Ranking 4 shapes of H₆⁵⁺

Shape I: Sites 1–6 are fixed at (0,3,1), (1,0,2), (1,2,0), (2,1,1), (3,2,2) and (4,3,1), in units of 1.8/√3.
Shape II: Sites 1–6 are fixed at (0,0,3), (1,1,2), (2,0,1), (3,1,0), (4,2,1) and (5,3,0), in units of 1.8/√3.
Shape III: Sites 1–6 are fixed at (0,1,3), (1,0,2), (2,1,1), (3,2,2), (3,4,0) and (4,3,1), in units of 1.8/√3.
Shape IV: Sites 1–6 are fixed at (0,1,0), (1,0,1), (2,1,2), (3,2,1), (4,3,2) and (5,4,1), in units of 1.8/√3.
Each site holds a proton. An electron in ℝ³ has H = −½Δ − Σ Zᵢ/rᵢ in atomic units, Zᵢ being the 6 charges and rᵢ its distances to them. How do I, II, III and IV rank by the ground energy E, and by E + U with the nuclear repulsion U?

Bounds are rounded outwards (lower ones down, upper ones up). Differences and the percentage come from the printed bounds.

First, each one's point group, its repulsion, and the upper bound from an atomic orbital exp(−Zᵢrᵢ) on the best site:
I (C₁): U = 5/1.8 + 5/√8.64 + 3/√11.88 + 1/√17.28 + 1/√20.52 is in [5.810518, 5.810519]. Site 4 feels the potential 3/1.8 + 2/2.94 ≈ 2.35, and gives E ≤ −2.71.
II (C₂): U = 5/1.8 + 4/√8.64 + 1/√11.88 + 2/√20.52 + 2/√25.92 + 1/√46.44 is in [5.409824, 5.409825]. Site 3 feels the potential 2/1.8 + 2/2.94 + 1/4.53 ≈ 2.01, and gives E ≤ −2.41.
III (C₂): U = 5/1.8 + 4/√8.64 + 2/√11.88 + 1/√20.52 + 2/√25.92 + 1/5.4 is in [5.517641, 5.517642]. Site 3 feels the potential 2/1.8 + 2/2.94 + 1/3.45 ≈ 2.08, and gives E ≤ −2.48.
IV (C₁): U = 5/1.8 + 4/√8.64 + 1/√11.88 + 2/√20.52 + 1/√25.92 + 1/√34.56 + 1/√37.8 is in [5.399417, 5.399418]. Site 4 feels the potential 2/1.8 + 2/2.94 + 1/3.45 ≈ 2.08, and gives E ≤ −2.48.

By Lieb's monotonicity theorem, E can't fall if none of the 15 distances shrinks.
E(III) ≤ E(IV): sending III's sites 1–6 to IV's 1, 2, 3, 4, 6, 5 stretches R₁₅ from 5.4 to 6.15, R₂₅ from 5.09 to 5.88 and R₃₅ from 3.45 to 4.53.

Write E = −k²/2. Relative to −½Δ + k²/2, each k/rᵢ has the eigenvalue 1/n on the nth shell of Sturmians (hydrogen orbitals with exponent k) about its site. Raising these to 1/(N+1) past shell N can only strengthen the attraction, and dropping them only weaken it, so finite matrices enclose E (Birman–Schwinger). The table has these enclosures, and how many of the 6 pairs they order.
N | I | II | III | IV | by E | by E+U | time
2 | [−3.78, −1.79] | [−3.76, −1.66] | [−3.76, −1.68] | [−3.76, −1.65] | 0 | 0 | 60 ms
4 | [−2.99, −2.68] | [−2.85, −2.35] | [−2.86, −2.41] | [−2.84, −2.33] | 0 | 0 | 0.1 s
6 | [−2.939, −2.891] | [−2.74, −2.61] | [−2.770, −2.689] | [−2.73, −2.61] | 3 | 3 | 0.3 s
8 | [−2.930, −2.910] | [−2.719, −2.682] | [−2.756, −2.728] | [−2.711, −2.677] | 5 | 5 | 1.9 s

N = 8 leaves open II/IV in E, and II/IV in E + U. The ground state is invariant under its point group, and the same shells give a floor ρ under the second invariant level. So an invariant Gaussian trial function with variance σ² has Temple's E ≥ ⟨H⟩ − σ²/(ρ − ⟨H⟩).
II: 339 functions (9.0 s) give E ≤ ⟨H⟩ ≤ −2.7075429 and σ² ≤ 4.69×10⁻⁵; with ρ = −2.16, E(II) ≥ −2.7075429 − 4.69×10⁻⁵/0.5475429 ≥ −2.707629.
IV: 678 functions (17 s) give E ≤ ⟨H⟩ ≤ −2.700241 and σ² ≤ 4.80×10⁻⁵; with ρ = −2.42, E(IV) ≥ −2.700241 − 4.80×10⁻⁵/0.280241 ≥ −2.70042.

With the best bounds above, the differences in E are III − I in [0.154, 0.202], II − III in [0.020, 0.049] and IV − II in [0.00712, 0.00739]. So I < III < II < IV. The widest enclosure is 13% of the least difference between I and IV, 0.20958. The single orbitals wrongly put IV below II. The differences in E + U are II − IV in [0.00301, 0.00329], III − II in [0.059, 0.088] and I − III in [0.090, 0.139]. So IV < II < III < I.